Be³⁺ in a spherical cavity with a Neumann wall: local-energy bounds

In atomic units, H = −½∇² − 4/r acts in the 3D continuum region r < 2, with ∂ψ/∂r = 0 at r = 2. Bound E, the lowest level with ℓ = 1, from both sides. Levels are counted within that sector.

Bounds are rounded outwards (lower ones down, upper ones up). Gaps come from the printed numbers.

Put r = 2x and write the radial function as r f(x). On 0 < x < 1,
  Hf = [−x f″ − 4f′ − 16f]/(8x).
The boundary condition is f′(1) = −f(1). If f > 0 inside, E lies between the extremes of the local energy e = Hf/f (Barta). For e to stay finite, f needs f′(0) = −4f(0) (the cusp).

For f = a₀ + a₁x + a₂x² that means 4a₀ + a₁ = 0 and a₀ + 2a₁ + 3a₂ = 0, so f = 3 − 12x + 7x². It has a zero between 0 and 1/2, since f(1/2) = −5/4, and gives no bound.

Degree 6 allows:
  f = 15 − 60x + 122x² − 148x³ + 109x⁴ − 45x⁵ + 8x⁶,
  f′ = −60 + 244x − 444x² + 436x³ − 225x⁴ + 48x⁵,
  f″ = 244 − 888x + 1308x² − 900x³ + 240x⁴,
  8x·Hf = −260x + 712x² − 684x³ + 56x⁴ + 288x⁵ − 128x⁶,
  e = (−65 + 178x − 171x² + 14x³ + 72x⁴ − 32x⁵)/(30 − 120x + 244x² − 296x³ + 218x⁴ − 90x⁵ + 16x⁶).
Expand both polynomials in x^j(1 − x)^(6 − j):
j | numerator | denominator | ratio
0 | −65 | 30 | −2.17
1 | −212 | 60 | −3.53
2 | −256 | 94 | −2.72
3 | −190 | 80 | −2.38
4 | −107 | 44 | −2.43
5 | −30 | 14 | −2.14
6 | −4 | 2 | −2.00
The denominators are positive, so f has no other zero and e is a weighted mean of the ratios. Rows 1 and 6, rounded outwards, prove −3.54 ≤ E ≤ −2.00. Subdivision sharpens that to −2.76 ≤ E ≤ −2.00, with e least near x = 0.36.

Degree 7 does better:
  f = 20 − 80x + 164x² − 217x³ + 197x⁴ − 119x⁵ + 43x⁶ − 7x⁷,
  f′ = −80 + 328x − 651x² + 788x³ − 595x⁴ + 258x⁵ − 49x⁶,
  f″ = 328 − 1302x + 2364x² − 2380x³ + 1290x⁴ − 294x⁵,
  8x·Hf = −360x + 1282x² − 2044x³ + 1608x⁴ − 418x⁵ − 198x⁶ + 112x⁷,
  e = (−180 + 641x − 1022x² + 804x³ − 209x⁴ − 99x⁵ + 56x⁶)/(80 − 320x + 656x² − 868x³ + 788x⁴ − 476x⁵ + 172x⁶ − 28x⁷).
Expand both polynomials in x^j(1 − x)^(7 − j):
j | numerator | denominator | ratio
0 | −180 | 80 | −2.250
1 | −619 | 240 | −2.579
2 | −956 | 416 | −2.298
3 | −991 | 412 | −2.405
4 | −693 | 276 | −2.511
5 | −287 | 120 | −2.392
6 | −77 | 32 | −2.406
7 | −9 | 4 | −2.250
Rows 1 and 0, rounded outwards, prove −2.580 ≤ E ≤ −2.250. Subdivision sharpens that to −2.420 ≤ E ≤ −2.249, with e least near x = 0.64.

The next level in the sector is Δ ≈ 2.23 higher. Polynomials fitted to flatten e about a numerical solution's energy, checked exactly, give:
degree | lower | upper | gap/Δ | seconds
4 | −3.7 | −1.2 | 1.1 | 0.01
6 | −2.45 | −2.31 | 0.063 | 0.01
8 | −2.3849 | −2.3820 | 0.0013 | 0.01
10 | −2.383478 | −2.383436 | 1.9e-5 | 0.02
13 | −2.383457006 | −2.383456971 | 1.6e-8 | 0.03

At E ≈ −2.383 the eigenfunction's series begins 1 − 4x + 8.31x² − 11.6x³ + 12.3x⁴ − 10.5x⁵, and f/20 begins 1 − 4x + 8.2x² − 10.9x³ + 9.85x⁴ − 5.95x⁵. The printed f of degree 7 has ⟨r⟩ ≈ 1.339, against 1.329 for the eigenfunction (both uncertified). Its bounds are 0.077 Δ apart, while its mean energy is only 2.0e-4 Δ above E (from unrounded values).

Local-energy bounds on the lowest level at four values of ℓ:
ℓ | lower | upper
0 | −8.0006 | −8.0005
1 | −2.3835 | −2.3834
2 | −1.1541 | −1.1540
3 | 0.1187 | 0.1188
So E lies above the lowest level of ℓ = 0, and below every level of ℓ = 2 and 3.